Temple's inequality for a hindered plane rotor

(a) A plane rotor has H = −d²/dθ² + V with V = −(1/2) cos θ + (1/4) cos 2θ, on 2π-periodic functions and in units of its rotational constant. E₀ is its lowest energy. Enclose E₀ from the mean and variance of H in simple states, with a proved bound on the next level.
(b) As in (a), with V = −(1/2) cos θ + (1/2) cos 2θ.

Bounds are rounded outwards (lower ones down, upper ones up), and energy variances are rounded up. Gaps and percentages come from the rounded numbers as printed.

(a) The ground state has no node, so work among states even in θ. With c = cos θ ∈ [−1, 1], V = c²/2 − c/2 − 1/4.

Let E₁ be the next level in this sector. Without V, level n is n². Since
  V + 3/8 = c²/2 − c/2 + 1/8 = (1/2)(c − 1/2)² ≥ 0
min–max gives E₁ ≥ 1 − 3/8 = 5/8.

If E₁ ≥ ρ, then (H − E₀)(H − ρ) ≥ 0, so a state of mean energy η < ρ and variance σ² gives Temple's bounds η − σ²/(ρ − η) ≤ E₀ ≤ η. Take ρ = 5/8.

For ψ = 1 + c/2, Hψ = c³/4 + c²/4 − c/8 − 1/4. Averaging over the normalized measure, ⟨cⁿ⁺²⟩/⟨cⁿ⟩ = (n + 1)/(n + 2) and odd moments vanish, so ⟨c²⟩ = 1/2, ⟨c⁴⟩ = 3/8 and ⟨c⁶⟩ = 5/16. Then
  ‖ψ‖² = ⟨c²/4 + c + 1⟩ = 1/8 + 1 = 9/8
  (ψ, Hψ) = ⟨c⁴/8 + 3c³/8 + 3c²/16 − c/4 − 1/4⟩ = 3/64 + 3/32 − 1/4 = −7/64
  ‖Hψ‖² = ⟨c⁶/16 + c⁵/8 − 3c³/16 − 7c²/64 + c/16 + 1/16⟩ = 5/256 − 7/128 + 1/16 = 7/256
so η = (−7/64)/(9/8) = −7/72 and σ² = (7/256)/(9/8) − (7/72)² = 77/5184. Thus E₀ ≥ −7/72 − (77/5184)/(5/8 + 7/72) = −49/416 > −0.11779.

For ψ = 1 + 2c/5 − 2c²/25, Hψ = −c⁴/25 + 6c³/25 − c/5 − 9/100. With ⟨c⁸⟩ = 35/128 as well,
  ‖ψ‖² = ⟨4c⁴/625 − 8c³/125 + 4c/5 + 1⟩ = 3/1250 + 1 = 1253/1250
  (ψ, Hψ) = ⟨2c⁶/625 − 22c⁵/625 + 7c⁴/125 + 32c³/125 − 91c²/1250 − 59c/250 − 9/100⟩ = 1/1000 + 21/1000 − 91/2500 − 9/100 = −261/2500
  ‖Hψ‖² = ⟨c⁸/625 − 12c⁷/625 + 36c⁶/625 + 2c⁵/125 − 111c⁴/1250 − 27c³/625 + c²/25 + 9c/250 + 81/10000⟩ = 7/16000 + 9/500 − 333/10000 + 1/50 + 81/10000 = 1059/80000
so η = (−261/2500)/(1253/1250) = −261/2506 and σ² = (1059/80000)/(1253/1250) − (261/2506)² < 0.00236. Thus E₀ ≥ −261/2506 − 0.00236/(5/8 + 261/2506) > −0.10739.

So −0.10739 ≤ E₀ ≤ −0.10415, a gap of 1.2% of the zero-point energy (0.270). Numerically (uncertified) E₀ ≈ −0.104568. On the same scale the lower bounds −0.11779 and −0.10739 miss it by 4.9% and 1.0%, and the upper bounds −0.09722 and −0.10415 by 2.7% and 0.15%. By Eckart's inequality the last state has a squared overlap of at least (ρ − η)/(ρ − E₀) ≥ (7309/10024)/(5/8 + 0.10739) ≥ 0.9955 with the true one.

(b) With c = cos θ ∈ [−1, 1], V = c² − c/2 − 1/2.

Without V, level n is n². Since
  V + 9/16 = c² − c/2 + 1/16 = (c − 1/4)² ≥ 0
min–max gives E₁ ≥ 1 − 9/16 = 7/16.

Take ρ = 7/16.

For ψ = 1 + c/2, Hψ = c³/2 + 3c²/4 − c/4 − 1/2. Averaging over the normalized measure, ⟨cⁿ⁺²⟩/⟨cⁿ⟩ = (n + 1)/(n + 2) and odd moments vanish, so ⟨c²⟩ = 1/2, ⟨c⁴⟩ = 3/8 and ⟨c⁶⟩ = 5/16. Then
  ‖ψ‖² = ⟨c²/4 + c + 1⟩ = 1/8 + 1 = 9/8
  (ψ, Hψ) = ⟨c⁴/4 + 7c³/8 + 5c²/8 − c/2 − 1/2⟩ = 3/32 + 5/16 − 1/2 = −3/32
  ‖Hψ‖² = ⟨c⁶/4 + 3c⁵/4 + 5c⁴/16 − 7c³/8 − 11c²/16 + c/4 + 1/4⟩ = 5/64 + 15/128 − 11/32 + 1/4 = 13/128
so η = (−3/32)/(9/8) = −1/12 and σ² = (13/128)/(9/8) − (1/12)² = 1/12. Thus E₀ ≥ −1/12 − (1/12)/(7/16 + 1/12) = −73/300 > −0.2434.

For ψ = 1 + c/3 − c²/6, Hψ = −c⁴/6 + 5c³/12 + c²/4 − c/3 − 1/6. With ⟨c⁸⟩ = 35/128 as well,
  ‖ψ‖² = ⟨c⁴/36 − c³/9 − 2c²/9 + 2c/3 + 1⟩ = 1/96 − 1/9 + 1 = 259/288
  (ψ, Hψ) = ⟨c⁶/36 − c⁵/8 − 5c⁴/72 + 5c³/9 + c²/6 − 7c/18 − 1/6⟩ = 5/576 − 5/192 + 1/12 − 1/6 = −29/288
  ‖Hψ‖² = ⟨c⁸/36 − 5c⁷/36 + 13c⁶/144 + 23c⁵/72 − 23c⁴/144 − 11c³/36 + c²/36 + c/9 + 1/36⟩ = 35/4608 + 65/2304 − 23/384 + 1/72 + 1/36 = 9/512
so η = (−29/288)/(259/288) = −29/259 and σ² = (9/512)/(259/288) − (29/259)² < 0.00701. Thus E₀ ≥ −29/259 − 0.00701/(7/16 + 29/259) > −0.1248.

So −0.1248 ≤ E₀ ≤ −0.1119, a gap of 2.9% of the zero-point energy (0.450). Numerically (uncertified) E₀ ≈ −0.11292. On the same scale the lower bounds −0.2434 and −0.1248 miss it by 29% and 2.6%, and the upper bounds −0.0833 and −0.1119 by 6.6% and 0.23%. By Eckart's inequality the last state has a squared overlap of at least (ρ − η)/(ρ − E₀) ≥ (2277/4144)/(7/16 + 0.1248) ≥ 0.977 with the true one.